The saturation field of the spin-3/2 XXZ J₁–J₂ chain with biquadratic exchange

Each site n ∈ ℤ has a spin Sₙ of length 3/2 (ħ = 1), and

H = H₀ − h Sᶻ_total, with H₀ = Σₙ [SˣₙSˣₙ₊₁ + SʸₙSʸₙ₊₁ + 1.5 SᶻₙSᶻₙ₊₁ − (SˣₙSˣₙ₊₂ + SʸₙSʸₙ₊₂) − 1.5 SᶻₙSᶻₙ₊₂ − 0.2 (Sₙ·Sₙ₊₁)²].

Bracket h_sat, the least h at which the polarized state is a ground state.

Bounds and percentage ranges are rounded outwards (lower ends down, upper ends up). Excesses come from the printed numbers.

The polarized state has ⟨H₀⟩ = 1.5 × 9/4 − 1.5 × 9/4 − 0.2 × 81/16 = −1.0125 per site. A magnon (one spin lowered by a step) of momentum k costs h + T(k), with T(k) = 0.9 + 2.1 cos k − 3 cos 2k.

With u = cos k, h + T = h − 6u² + 2.1u + 3.9. This is h at k = 0 and h − 4.2 at k = π. Over all k, the largest root in h occurs at k = π. Below it a magnon lowers the energy, so h_sat ≥ h₁ = 4.2, where h + T = −6(u + 1)(u − 1.35).

N magnons that change H₀ by E prove h_sat ≥ −E/N. A site named twice is lowered twice. On Bloch sums of the magnon pairs S₁S₁, S₁S₂, S₁S₃ and S₁S₄ with momentum 0, H₀ changes by [[−0.6, 2.2√3, −2√3, 0], [2.2√3, −0.8, 2.1, −3], [−2√3, 2.1, 0.3, 2.1], [0, −3, 2.1, 1.8]], with lowest level at most −7.6084, so h_sat ≥ 3.8042, not yet above h₁. Each row below limits the span from the first magnon to the last, in sites, which cramps the larger N.

N | greatest span | states | momentum | mean span | h_sat ≥ | above h₁?
2 | 48 | 49 | 0 | 3.4 | 4.3599 | yes
3 | 24 | 325 | π | 5.0 | 4.4796 | yes
4 | 12 | 454 | 0 | 5.5 | 4.5434 | yes
5 | 8 | 478 | π | 5.1 | 4.4652 | yes
6 | 6 | 392 | 0 | 4.6 | 4.1550 | no

The four magnons favour S₁S₂S₃S₄ (2.3%), S₁S₃S₃S₅ (2.2%) and S₁S₂S₃S₅ (2.0%), with the rest spread over other configurations. A matrix-product state of bond dimension 16 has ⟨H₀⟩ ≤ −8.58750 and ⟨Sᶻ⟩ ≥ 0.00000 per site, which gives h_sat ≥ (−1.0125 + 8.58750)/(1.5 − 0.00000) ≥ 5.0500.

From above, H is the sum of the translates of

K = (1/2) (Sˣ₁Sˣ₂ + Sʸ₁Sʸ₂ + Sˣ₂Sˣ₃ + Sʸ₂Sʸ₃) + (3/4) (Sᶻ₁Sᶻ₂ + Sᶻ₂Sᶻ₃) − (Sˣ₁Sˣ₃ + Sʸ₁Sʸ₃) − (3/2) Sᶻ₁Sᶻ₃ − (1/10) [(S₁·S₂)² + (S₂·S₃)²] − h[(1/3) (Sᶻ₁ + Sᶻ₂ + Sᶻ₃)],

whose polarized state lies below all its states with 1, 2, 3 and 4 magnons beyond h ≈ 6.255, 7.416, 7.930 and 4.976 respectively (no larger number needs more than the highest of these), so h_sat ≤ 7.930. Longer runs of sites, and added terms that cancel between translates, give these upper bounds:

cluster | equal shares | best terms added | excess over 5.0500 | time
S₁S₂S₃ | 7.930 | 5.237 | 3.7% | 0.1 s
S₁…S₄ | 5.541 | 5.154 | 2.1% | 0.2 s

So 5.0500 ≤ h_sat ≤ 5.154, which exceeds h₁ by 20.2 to 22.8%. The lower bound comes from the matrix-product state, and the upper from the row S₁…S₄, by separate certificates that are not printed.

With coupling g on (Sₙ·Sₙ₊₁)², and 2, 3 and 4 magnons kept within spans of only 32, 16 and 10 sites, which can understate or hide their binding:

g | h₁ | reached at | from 2 to 4 magnons | best upper bound on S₁…S₄
−0.1 | 5.1 | k = π | no clear gain | 5.1857
−0.3 | 3.3 | k = π | 4.3206 (N = 4) | 5.4068
−0.4 | 2.4 | k = π | 4.2428 (N = 4) | 5.6852
−0.6 | 0.6 | k = π | 4.2934 (N = 4) | 6.2706